The Hartree–Fock weight in 1,4-cyclohexadiene, from energy moments

1,4-Cyclohexadiene, C₆H₈, has the SMILES C1=CCC=CC1, whose order numbers its heavy atoms. Its heavy atoms are held planar, with these (x, y, z) in Å and their images under x → −x, y → −y and z → −z: C1 (0, −1.26, −0.67), C3 (0, 0, 1.50), H on C3 (−0.87, 0, 2.18). The other hydrogens lie on the outer bisectors, with C–H = 1.09 Å. π means odd in x. Ĥ is the Coulomb Hamiltonian of 8 π electrons (36 more are frozen) in 8 orbitals: π₁² π₂² π₃² π₄² of Hartree–Fock (RHF) in cc-pVDZ, and the 4 virtual π combinations closest to the STO-3G space. Its rounded integrals define a finite-basis problem, not the continuum one. Energies are in mEh, with totals counted from E(RHF) = −231.852 Eh. The Fock levels are π₁ −591 (33% on H), π₂ −557 (45% on H), π₃ −359, π₄ −329, π₅ 288, π₆ 294, π₇ 639 (48% on H) and π₈ 683 (40% on H). Percentages are uncertified weights of orbitals on atoms (all H together) and, below, of vectors in excitations i → a of the RHF determinant (only the largest are listed).

ψ is the lowest of 480 ¹Ag states (in D₂h), with energy E₀. Bound w = |⟨Φ|ψ⟩|², for the RHF determinant Φ, from its Lanczos coefficients a_k (diagonal) and b_k, which encode its energy moments, and a sharp floor under the second level. Bounds are rounded outwards. Widths are taken from the printed bounds; other table entries, intermediate steps and diagnostics use unrounded values.

As exceptions, (V/D)², the share of the variance and the share of the slack come from the printed numbers.

The second ¹Ag level (23% π₃ π₄ → π₅ π₆), rounded down, is β = 370. A verified Cholesky factorization of Ĥ − β plus a rank-one term proves that only ψ lies below it (this step needs the whole matrix, and is not timed below). So w is Φ's whole weight below 370. These are the heaviest excitations in ψ, each with the norm V and mean energy D of its part of ĤΦ, and the first-order weight (V/D)² (all uncertified):
excitation | coupling V | energy D | (V/D)² | weight in ψ
π₃ π₄ → π₅ π₆ | 116 | 1029 | 0.013 | 0.026
π₃² → π₆² | 77 | 814 | 0.0089 | 0.0099
π₄² → π₅² | 58 | 785 | 0.0055 | 0.0062
π₃² → π₅² | 56 | 803 | 0.0049 | 0.0062
π₄² → π₆² | 46 | 772 | 0.0036 | 0.0050

Their V² make up 42% of the variance, b₁² = 257.40². With a₁ = 0, Cantelli's inequality gives w ≥ 370²/(370² + 257.40²) ≈ 0.673. Next, a₂ = 1118.22, so the Ritz values are 559.11 ∓ √(559.11² + 257.40²) = −56.41 and 1174.63. As E₀ is below the first, averaging (Ĥ − 1174.63)² in Φ gives w ≤ (257.40² + 1174.63²)/1231.04² ≈ 0.955 (Gauss). For the other side, the pivots of the Lanczos matrix minus β start from d₁ = −370, with d₂ = 1118.22 − 370 + 257.40²/370 = 927.3. Closing the chain with a* = β + b₂²/d₂ = 370 + 557.21²/927.3 = 704.8 makes β an eigenvalue, with the levels −82.2, 370 and 1535.3 (Gauss–Radau) and the lowest eigenvector (1, −0.3194, 0.2261). No spectrum with these moments has less weight below β (Chebyshev–Markov–Stieltjes), so w ≥ 1/(1 + 0.3194² + 0.2261²) ≈ 0.867.

Repeating this for 7 steps (0.8 ms to find a_k and b_k), the lowest levels also enclose E₀ (Lehmann, Ritz). The last column uses the uncertified w = 0.92383:
k | a_k | b_k | d_k | a* | E₀ ≥ | E₀ ≤ | w ≥ | w ≤ | width/(1 − w)
1 | 0 | 257 | −370 | 191 | −179.1 | 0 | 0.673 | 1 | 4.3
2 | 1118 | 557 | 927 | 705 | −82.3 | −56.4 | 0.867 | 0.955 | 1.2
3 | 1596 | 719 | 891 | 950 | −71.9 | −66.4 | 0.905 | 0.932 | 0.35
4 | 2458 | 850 | 1507 | 849 | −69.01 | −68.06 | 0.9194 | 0.9252 | 0.076
5 | 2782 | 1020 | 1933 | 908 | −68.45 | −68.28 | 0.9230 | 0.9242 | 0.016
6 | 2673 | 1175 | 1764 | 1153 | −68.357 | −68.319 | 0.92361 | 0.92391 | 0.0039
7 | 2890 | 1048 | 1737 | 1003 | −68.3369 | −68.3293 | 0.923777 | 0.923844 | 0.00088

At k = 3, 70% of the slack is in the lower bound, whose spectrum puts 0.057 at 370. The true second level has 1.3×10⁻⁵, and the heaviest excited levels have 0.047 at 642 (42% π₃ π₄ → π₅ π₆), 0.0034 at 658 (48% π₄ → π₇) and 0.0040 at 765 (29% π₃² → π₅²), uncertified. Lowering β to 151 or 19 would leave w ≥ 0.850 or 0.614. Knowing E₀ = −68.33 would give Eckart's w ≥ 370/438.33 ≈ 0.844, and Gordon's w ≤ 1/(1 + (68.33/257.40)²) ≈ 0.935, and then [0.911, 0.925] at k = 2, [0.9213, 0.9240] at k = 3 and [0.92345, 0.92386] at k = 4.